Partition function of an Ising antiferromagnet on the complete graph of 8 sites

Spins σ = ±1 on sites a to h have H = −ΣJσσ′ over 28 bonds.
J = −1: ab, ac, ad, ae, af, ag, ah, bc, bd, be, bf, bg, bh, cd, ce, cf, cg, ch, de, df, dg, dh, ef, eg, eh, fg, fh, gh
Bound ln Z at kT = 3.

Bounds are rounded outwards (lower ones down, upper ones up), and the gaps between them come from the printed numbers.

As a trial state, keep only the tree ag, ah, bg, cd, ch, de, ef. Correlations multiply along it, with t = tanh(1/3) = 0.3215, so the other bonds' J⟨σσ⟩ are: ab via g, −t²; ac via h, −t²; ad via hc, t³; ae via hcd, −t⁴; af via hcde, t⁵; bc via gah, −t⁴; bd via gahc, t⁵; be via gahcd, −t⁶; bf via gahcde, t⁷; bh via ga, t³; ce via d, −t²; cf via de, t³; cg via ha, t³; df via e, −t²; dg via cha, −t⁴; dh via c, −t²; eg via dcha, t⁵; eh via dc, t³; fg via edcha, −t⁶; fh via edc, −t⁴; gh via a, −t². Gibbs–Bogoliubov adds (−6t² + 5t³ − 4t⁴ + 3t⁵ − 2t⁶ + t⁷)/T to 8 ln 2 + 7 ln cosh(1/3), so ln Z ≥ 5.764. Retuning the tree's correlations gives 5.809, with de moving most, to −0.19.

If a random tree contains each bond with probability ρ, then H is the mean of tree models with couplings J/ρ, and convexity bounds ln Z from above. With the four trees
ac, ad, bf, cg, dh, ef, fg
ag, bd, be, ce, eg, fh, gh
af, ah, bc, bg, bh, cd, de
ab, ae, cf, ch, df, dg, eh
equally likely, ln Z ≤ 8 ln 2 + 7 ln cosh(4/3) ≤ 10.497. Over all 262,144 spanning trees, ρ is the effective resistance: 1/4 on every bond. That gives 10.497.

Any n sites can hold Σρ ≤ n − 1, and within that limit the best ρ evens out |J|/ρ. The densest part is the whole graph, with Σ|J| = 28 for seven tree bonds. So ln Z ≤ 8 ln 2 + 7 ln cosh(4/3) ≤ 10.497, whatever the signs.

Splitting Z by the relative signs of some spins merges them into one, which feels the sum of their fields. Each line bounds one branch's ln Z with its own best ρ, after any constant ΣJσσ′/T among the merged spins.
a = b: field −2c − 2d − 2e − 2f − 2g − 2h; −1/3 + 7 ln 2 + 6 ln cosh(3/2) ≤ 9.652
a = −b: field 0; 1/3 + 7 ln 2 + 5 ln cosh(1) ≤ 7.355
a = b = c: field −3d − 3e − 3f − 3g − 3h; −1 + 6 ln 2 + 5 ln cosh(5/3) ≤ 8.202
a = b = −c: field −d − e − f − g − h; 1/3 + 6 ln 2 + 5 ln cosh(1) ≤ 6.662
a = −b = c: field −d − e − f − g − h; 1/3 + 6 ln 2 + 5 ln cosh(1) ≤ 6.662
a = −b = −c: field d + e + f + g + h; 1/3 + 6 ln 2 + 5 ln cosh(1) ≤ 6.662
a = b = c = d: field −4e − 4f − 4g − 4h; −2 + 5 ln 2 + 4 ln cosh(11/6) ≤ 6.128
a = b = c = −d: field −2e − 2f − 2g − 2h; 5 ln 2 + 4 ln cosh(7/6) ≤ 5.731
a = b = −c = d: field −2e − 2f − 2g − 2h; 5 ln 2 + 4 ln cosh(7/6) ≤ 5.731
a = b = −c = −d: field 0; 2/3 + 5 ln 2 + 3 ln cosh(2/3) ≤ 4.755
a = −b = c = d: field −2e − 2f − 2g − 2h; 5 ln 2 + 4 ln cosh(7/6) ≤ 5.731
a = −b = c = −d: field 0; 2/3 + 5 ln 2 + 3 ln cosh(2/3) ≤ 4.755
a = −b = −c = d: field 0; 2/3 + 5 ln 2 + 3 ln cosh(2/3) ≤ 4.755
a = −b = −c = −d: field 2e + 2f + 2g + 2h; 5 ln 2 + 4 ln cosh(7/6) ≤ 5.731
The table sums Z over these branches and those of further splits, giving each its own retuned tree for the lower bound. The spins are picked greedily for the upper bound, in an untimed search. Gaps are relative to ln Z − 8 ln 2, which by enumeration is 0.667.
spins merged | ln Z ≥ | ln Z ≤ | gap | time
ab | 5.911 | 9.748 | 575% | 0.08 s
abc | 5.972 | 8.699 | 409% | 0.2 s
abcd | 6.073 | 7.621 | 232% | 0.2 s
abcde | 6.121 | 6.861 | 111% | 0.2 s

Of 56 rings of 3 bonds, all are frustrated; of 210 rings of 4 bonds, none is frustrated. Enumeration gives the levels −4 (×70), −2 (×112), 4 (×56), 14 (×16), … and ln Z = 6.212. Bethe's choice ρ = 1 gives 7.073, which the bounds already show to be too high. At other temperatures, without branching, ln Z is bounded as follows.
T | tree ≥ | exact | reweighted ≤
12 | 5.56 | 5.62 | 5.93
6 | 5.62 | 5.78 | 7.00
3/2 | 6.40 | 7.27 | 19.40
3/4 | 8.37 | 9.69 | 38.03